Frustrating spins 1/2 and 3/2 on a 7-site fragment of the triangular lattice

Sites 1, 2, 4, 5, 7 have spin s = 3/2; sites 3, 6 have spin s = 1/2. H = Σ J Sᵢ·Sⱼ over 9 bonds:
J = 2 on 1–3, 2–3, 3–5, 5–6
J = 1 on 4–5, 4–7
J = x on 1–2, 3–4, 5–7
As x rises from 0, bound the first point x* at which the ground state's total spin changes.

Bounds are rounded outwards (lower ones down, upper ones up), and the intercepts and slopes of the states' lines are rounded up. Percentages come from the printed bounds.

Write H = A + xB. For x ≤ 0, Lieb–Mattis applies to the sublattices {1,2,5,7} and {3,4,6}, of spins 4×3/2 = 6 and 2×1/2 + 3/2 = 5/2, so S = 7/2. Let E be the lowest energy with S = 7/2, and F that of the other 8 sectors. Certified diagonalization (<0.1 s) gives, at x = 0:
S | multiplets | energy ≥ | slope ⟨B⟩ ≤
1/2 | 74 | −11.113 | 0.991
3/2 | 124 | −12.058 | 3.952
5/2 | 136 | −12.879 | 4.209
7/2 | 116 | −13.507 | 4.864
9/2 | 80 | −11.496 | 4.612
11/2 | 44 | −8.571 | 4.372
13/2 | 19 | −4.665 | 4.118
The 2 sectors left out have energy ≥ 0.338.

Split B into solvable pieces:
  S₁·S₂ ≥ −(3/2)×(3/2 + 1) = −3.75
  S₃·S₄ ≥ −(1/2)×(3/2 + 1) = −1.25
  S₅·S₇ ≥ −(3/2)×(3/2 + 1) = −3.75
So B ≥ −3.75 − 1.25 − 3.75 = −8.75. By Weyl, F ≥ −12.879 − 8.75x while E's state at x = 0 gives E ≤ −13.506 + 4.864x, so x* ≥ 0.627/13.614 ≥ 0.0460.

E and F are concave, so they lie above their chords and below their states' lines ⟨A⟩ + x⟨B⟩. The spin holds while one of E's lines is under F's chords, and has changed once one of F's lines is under E's chords. A coarse scan first finds the spin changed at x = 0.5, so start there.
x = 0.5: E ≥ −11.134 with line −13.421 + 4.576x, and F ≥ −11.728 (S = 3/2) with line −11.433 − 0.586x.
  −13.506 + 4.864x minus F's chord is −0.627 at 0 and 0.654 at 0.5, so x* ≥ 0.5×0.627/1.281 ≥ 0.24.
  −11.433 − 0.586x minus E's chord is 2.074 at 0 and −0.592 at 0.5, so x* ≤ 0.5×2.074/2.666 ≤ 0.39.
x = 0.3: E ≥ −12.066 with line −13.484 + 4.729x, and F ≥ −11.992 (S = 5/2) with line −12.502 + 1.703x.
  [0, 0.3] is safe: at worst, at 0.3, −12.065 < −11.992.
  −13.484 + 4.729x minus F's chord is −0.0733 at 0.3 and 0.6085 at 0.5, so x* ≥ 0.3 + 0.2×0.0733/0.6818 ≥ 0.3215.
  −12.502 + 1.703x minus E's chord is 0.0749 at 0.3 and −0.5165 at 0.5, so x* ≤ 0.3 + 0.2×0.0749/0.5914 ≤ 0.3254.
x = 0.327: E ≥ −11.9384 with line −13.4793 + 4.7125x, and F ≥ −11.9459 (S = 5/2) with line −12.4967 + 1.6847x.
  −13.4793 + 4.7125x minus F's chord is −0.07355 at 0.3 and 0.0075875 at 0.327, so x* ≥ 0.3 + 0.027×0.07355/0.0811375 ≥ 0.3244.
  −12.4967 + 1.6847x minus E's chord is 0.07471 at 0.3 and −0.0074031 at 0.327, so x* ≤ 0.3 + 0.027×0.07471/0.0821131 ≤ 0.3246.

So 0.3244 ≤ x* ≤ 0.3246. The width is 0.062% of the lower end, and Weyl's bound reached 14% of that end. To first order in x, S = 1/2 would cross at (−11.113 + 13.507)/(4.864 − 0.991) ≈ 0.618. Classical spins start to cant near 0.333. Further diagonalization finds a ground state with S = 5/2 at x = 0.326; S = 3/2 at x = 0.5; S = 1/2 at x = 1, 1.5, 2, 3, 5 and 10.